Anticommutation bounds for the Γ model on a pair of 6-rings joined by one bond

With Pauli matrices X, Y, Z on 12 sites, H is the sum of
YᵢZⱼ + ZᵢYⱼ on i–j = 1–6, 2–3, 4–5, 7–12, 8–9
XᵢZⱼ + ZᵢXⱼ on i–j = 1–2, 7–8, 9–10, 11–12
XᵢYⱼ + YᵢXⱼ on i–j = 1–7, 3–4, 5–6, 10–11
Bound its lowest eigenvalue E₀.

Bounds, including those on the stars' eigenvalues, are rounded outwards (lower ones down, upper ones up). Percentages come from the printed bounds.

The 26 terms alone give E₀ ≥ −26×1 = −26. If strings P anticommute in pairs, (Σ cP)² = Σ c². Split H into such groups, and add up their minima:
  Y₁Z₆ + Z₁X₂ + X₁Y₇ ≥ −√3
  Z₁Y₆ + X₁Z₂ + Y₁X₇ ≥ −√3
  Y₂Z₃ + Y₃X₄ ≥ −√2
  Z₂Y₃ + X₃Y₄ ≥ −√2
  Y₄Z₅ + Y₅X₆ ≥ −√2
  Z₄Y₅ + X₅Y₆ ≥ −√2
  Y₇Z₁₂ + X₇Z₈ ≥ −√2
  Z₇Y₁₂ + Z₁₁X₁₂ ≥ −√2
  Y₈Z₉ + Z₇X₈ ≥ −√2
  Z₈Y₉ + Z₉X₁₀ ≥ −√2
  X₉Z₁₀ + Y₁₀X₁₁ ≥ −√2
  X₁₁Z₁₂ + X₁₀Y₁₁ ≥ −√2
So E₀ ≥ −2×√3 − 10×√2 ≥ −17.607.

Halving some terms between two groups does better:
  Y₁Z₆ + Z₁X₂ + 0.5X₁Y₇ ≥ −1.5
  Z₁Y₆ + X₁Z₂ + 0.5Y₁X₇ ≥ −1.5
  Y₂Z₃ + Y₃X₄ ≥ −√2
  Z₂Y₃ + X₃Y₄ ≥ −√2
  Y₄Z₅ + Y₅X₆ ≥ −√2
  Z₄Y₅ + X₅Y₆ ≥ −√2
  Y₇Z₁₂ + Z₇X₈ + 0.5Y₁X₇ ≥ −1.5
  Z₇Y₁₂ + X₇Z₈ + 0.5X₁Y₇ ≥ −1.5
  Y₈Z₉ + X₉Z₁₀ ≥ −√2
  Z₈Y₉ + Z₉X₁₀ ≥ −√2
  X₁₁Z₁₂ + X₁₀Y₁₁ ≥ −√2
  Z₁₁X₁₂ + Y₁₀X₁₁ ≥ −√2
So E₀ ≥ −4×1.5 − 8×√2 ≥ −17.314.

Or split H into stars, each with half of each of one site's bonds. Their lowest eigenvalues are at least −1.708 for {1,7} and −1.367 for {2…6,8…12}, so E₀ ≥ −17.086.

From above, take a stabilizer state with Y₁Z₆ = Z₁Y₆ = Y₂Z₃ = Z₂Y₃ = Y₄Z₅ = Z₄Y₅ = X₇Z₈ = Z₇X₈ = X₉Z₁₀ = Z₉X₁₀ = X₁₁Z₁₂ = Z₁₁X₁₂ = −1. The other 14 terms average 0, as each anticommutes with one of these (Y₇Z₁₂ with X₇Z₈, Z₇Y₁₂ with X₇Z₈, Y₈Z₉ with X₇Z₈, Z₈Y₉ with Z₇X₈, X₁Z₂ with Y₁Z₆, Z₁X₂ with Y₁Z₆, X₁Y₇ with Y₁Z₆, Y₁X₇ with Z₁Y₆, …). So E₀ ≤ −12×1 = −12.

A Lanczos vector on 4096 states certifies E₀ ≤ −14.97317. Relative to that upper bound, the groups are 16% off, the stars 14% and the stabilizer state 20%. A moment bound minimizes ⟨H⟩ requiring only ⟨O†O⟩ ≥ 0, for O in the span of 1 and:
  the 36 single Paulis (594 moments after symmetry, 0.1 s): no gain over −26
  the 26 terms, knowing only which anticommute (Lovász): E₀ ≥ −17.314, 16% off
  the terms, with their true products (303 moments): E₀ ≥ −17.314, 16% off

Uncertified means of each type of term:
term | Lovász | last relaxation | a ground state
YZ | −0.691 | −0.691 | −0.581
ZY | −0.691 | −0.691 | −0.600
XZ | −0.687 | −0.687 | −0.588
ZX | −0.687 | −0.687 | −0.556
XY | −0.613 | −0.613 | −0.559
YX | −0.613 | −0.613 | −0.565